Delsarte–Yudin bounds for 96 particles on the sphere S²³ with the Gaussian core exp(−r²)

N = 96 classical particles lie on the unit sphere in ℝ²⁴, and r is the chord between two. The energy E sums exp(−r²) over all 4560 pairs, and E₀ is its minimum.

Bounds are rounded outwards (lower ones down, upper ones up). Gaps come from the printed bounds, and shares of the gap are rounded so that they add up.

With t = x·y = 1 − r²/2, a pair has f(t) = exp(2t − 2). The zonal polynomials of S²³ are P₁ = t, P₂ = (24t² − 1)/23, P₃ = (26t³ − 3t)/23, P₄ = (728t⁴ − 156t² + 3)/575, … By the addition theorem, each structure factor S_k = 1 + (1/48) Σ_pairs P_k(t) is a sum of squares. For h = Σ c_k P_k,
E = 4608 c₀ − 48 h(1) + Σ_pairs (f − h) + 48 Σ_(k≥1) c_k S_k,
so E₀ ≥ 4608 c₀ − 48 h(1) if h ≤ f and c₁, c₂, … ≥ 0.

Where should h touch f? The uniform moments are ⟨t^j⟩ = 0, 1/24, 0, 1/208, … If S₁ to S_m vanished, a particle's 95 partners would have Σ t^j = 96⟨t^j⟩ − 1 = −1, 3, −1, −7/13, … up to j = m. Rule m, the Gauss or Radau quadrature for these sums, puts w partners at each root t of a polynomial. As f's derivatives are nonnegative, its Hermite interpolant there is an h ≤ f. Each has c_k ≥ 0, and proves E₀ ≥ 48 Σ w f. The last column is the rule's own 1 + Σ w P_(m+1)(t), which no real configuration can make negative. All entries are calculated from the unrounded t and w.
m | polynomial | t (w) | f(t) | lower bound | S_(m+1)
1 | 95t + 1 | −0.011 (95) | 0.1325 | 604.2 | −3.1
2 | (t + 1)(47t − 1) | −1 (2.96), 0.021 (92.04) | 0.01832, 0.1412 | 626.50 | −2.2
3 | 71t² + 23t − 2 | −0.395 (16.66), 0.071 (78.34) | 0.06139, 0.1561 | 635.975 | 1.2
At m = 4 the rule needs w = −9.5 at t = −1. Rule 3 has S₅ = 1.2, S₆ = 0.93, S₇ = 0.96, S₈ = 1.0, S₉ = 1.0, and nothing negative up to k = 16, so by duality those degrees add nothing.

For an explicit h of degree 3, round the nodes to −0.4, −0.4, 0.1, 0.1 (doubled where h is tangent). Calculated unrounded and shown to 6 decimals, f's divided differences are
order 0: 0.06081, 0.06081, 0.165299, 0.165299
order 1: 0.12162, 0.208978, 0.330598
order 2: 0.174715, 0.24324
order 3: 0.13705
h = 0.06081 + 0.12162(t + 0.4) + 0.174715(t + 0.4)² + 0.13705(t + 0.4)²(t − 0.1)
= 0.13522 + 0.272356t + 0.27065t² + 0.13705t³
= 0.146497 + 0.28817 P₁ + 0.259373 P₂ + 0.121237 P₃.
Here f − h = (t + 0.4)²(t − 0.1)² f⁽⁴⁾(ξ)/24 ≥ 0, h(1) = 0.815277 and E₀ ≥ 635.92.

The best of 187 numerical descents has, numerically, 9 kinds of site, with t from −0.675 to 0.312. Its verified energy gives 635.975 ≤ E₀ ≤ 636.495. Random positions average 670.58, so the correlation energy (the amount that the upper bound saves) is 34.09. Relative to the correlation energy, the gap is 95% at degree 1, 29% at 2 and 1.5% at 3.

Of the remaining gap of 0.520, Σ (f − h) supplies 97.6% (all shares are uncertified, and from unrounded values). Here the trial's pairs are assigned to the relaxed optimum's nearest shell in t:
r | partners, relaxed | partners, trial | share of gap
1.363 | 78.3 | 82.46 | 72.1%
1.670 | 16.7 | 12.54 | 25.5%
The S_k supply 2.4%. Forbidding P_k at degree 3 adds the last column to the relative gap. A 0 means zero within the solvers' tolerance.
k | c_k | relaxed S_k | trial S_k | share of gap | loss
1 | 0.287 | 0 | 1.5×10⁻⁹ | under 0.1% | 1000%
2 | 0.257 | 0 | 0.00062 | 1.5% | 93%
3 | 0.118 | 0 | 0.00083 | 0.9% | 28%

No slack term can exceed the gap, so a ground state has S₁ ≤ 0.520/(48c₁) ≤ 0.038, or |Σx| ≤ 2.0.